Bounds from concavity in the extended Hubbard model on a chain with four-rings and four sites per cell at n = 1/2

Spin-½ electrons move on an infinite one-dimensional lattice with sites A, B, C and D in each cell. Each cell's bonds, with the far end's cell offset in brackets, are of two types:
  α: A–C
  β: B–C, C–D, C–B(1), C–D(1)
Coordination numbers are 1 for A, 2 for B and D, and 5 for C.

  H = Σ_bonds [−t T_ij + V n_i n_j] + Σ_sites U d_i,

with T_ij = Σ_σ (c†_iσ c_jσ + h.c.), n_i = n_i↑ + n_i↓ and d_i = n_i↑ n_i↓. Here t = 1, V = 0.5 and U = 8. There are n = 1/2 electrons per site, or 2 per cell, and e is the ground-state energy per site. What do energy bounds at other values of U prove about w = ⟨∂H/∂U⟩ per site, in any ground state at U = 8?

Bounds on e and w are rounded outwards (lower ones down, upper ones up). Gaps come from the printed numbers.

Here w = 0.25⟨d_i on A⟩ + 0.5⟨d_i on B and D⟩ + 0.25⟨d_i on C⟩, averaged over equivalent terms. The ground state at U = 8 is a trial state at any other U, so e(U) ≤ e(8) + (U − 8)w. A lower bound at a larger U therefore limits w from below, and one at a smaller U from above.

Lower bounds come from Anderson's argument. In a symmetry-averaged state equivalent terms have equal means, so one cell of H − μ Σ n_i has the same mean as any cluster operator h with the same total coefficient for each type of term. That mean is at least the lowest level of h over all particle numbers. The equivalent sites are B ~ D. The coefficients are optimized on the sites A0 C0 B1 C1, and then on C0 A1 B1 C1 D1 B2 C2 D2, there with T_ij and S_i·S_j allowed on further pairs (S_i the spin at i), in 4 s a point. Sites are named by position, so B1 is site B of cell 1. Upper bounds are from matrix-product states of bond dimension up to 56. The gap between the two is given relative to the energy that the upper bound gains over uncorrelated sites, filled at random so as to minimize just the on-site terms.

At U = 8, with sites numbered from 1 as listed, the coefficients on four sites, at μ = 0.14, round to
  h = −T_12 − 2.23 T_23 − 1.77 T_34 + 8 d_1 + 16 d_3 + 6.48 d_2 + 1.52 d_4 + 0.5 n_1 n_2 + 1.72 n_2 n_3 + 0.28 n_3 n_4 − 0.14 n_1 − 0.28 n_3 − 0.32 n_2 + 0.18 n_4.
With 0, 1, 2, … electrons the lowest levels are about 0.00, −3.18, −4.175, −3.96, −2.42, 1.34, 9.55, 20.48, 40.88. The proved minimum gives e ≥ [−4.1755 + 0.14 × 2]/4 ≥ −0.974.

At U = 16, the coefficients on four sites, at μ = 0.08, round to
  h = −T_12 − 1.72 T_23 − 2.28 T_34 + 16 d_1 + 32 d_3 + 11.01 d_2 + 4.99 d_4 + 0.5 n_1 n_2 + 2.95 n_2 n_3 − 0.95 n_3 n_4 − 0.08 n_1 − 0.16 n_3 − 1.15 n_2 + 1.07 n_4.
The levels are about 0.00, −3.15, −3.781, −3.28, −0.45, 6.15, 19.94, 37.20, 73.36. The proved minimum gives e ≥ [−3.7814 + 0.08 × 2]/4 ≥ −0.906.

The table's other lower bounds, including all those on 8 sites, come from separate certificates that are not shown. Unless stated otherwise, what follows uses the better lower bound in each row.
U | lower bound, 4 sites | lower bound, 8 sites | upper bound | uncorrelated sites | gap
0 | −1.293 | −0.957 | – | – | –
2 | −1.154 | −0.827 | – | – | –
4 | −1.066 | −0.751 | −0.713 | 0.156 | 4.4%
6 | −1.010 | −0.704 | – | – | –
8 | −0.974 | −0.673 | −0.641 | 0.156 | 4.0%
12 | −0.931 | −0.637 | – | – | –
16 | −0.906 | −0.616 | −0.590 | 0.156 | 3.5%
24 | −0.878 | −0.595 | – | – | –
32 | −0.864 | −0.584 | – | – | –

The chords from U = 8 are:
  to 0: w ≤ (−0.641 + 0.957)/8 ≤ 0.040
  to 2: w ≤ (−0.641 + 0.827)/6 ≤ 0.031
  to 4: w ≤ (−0.641 + 0.751)/4 ≤ 0.028
  to 6: w ≤ (−0.641 + 0.704)/2 ≤ 0.032
  to 12: w ≥ (−0.637 + 0.641)/4 ≥ 0.001
  to 16: w ≥ (−0.616 + 0.641)/8 ≥ 0.003
  to 24: w ≥ (−0.595 + 0.641)/16 ≥ 0.002
  to 32: w ≥ (−0.584 + 0.641)/24 ≥ 0.002
So 0.003 ≤ w ≤ 0.028, from U = 16 and 4. The trial state has 0.011 (uncertified). With four sites the range is −0.010 to 0.082. The short chord to 12 is not the best, and over so small a step the gap 0.032 amounts to 0.0080 in w.

At U = 4 the best chords go to 8 and 2: w ≥ (−0.673 + 0.713)/4 ≥ 0.010 and w ≤ (−0.713 + 0.827)/2 ≤ 0.057, against 0.028 in the trial state.
At U = 16 the best chords go to 32 and 8: w ≥ (−0.584 + 0.590)/16 ≥ 0.000 and w ≤ (−0.590 + 0.673)/8 ≤ 0.011, against 0.004 in the trial state.
These two ranges overlap, so they do not prove that w changes at all. Concavity also fills in the table: e(10) is at least the average of −0.673 and −0.637, so at least −0.655, and at most −0.641 + 2 × (0.028) ≤ −0.585.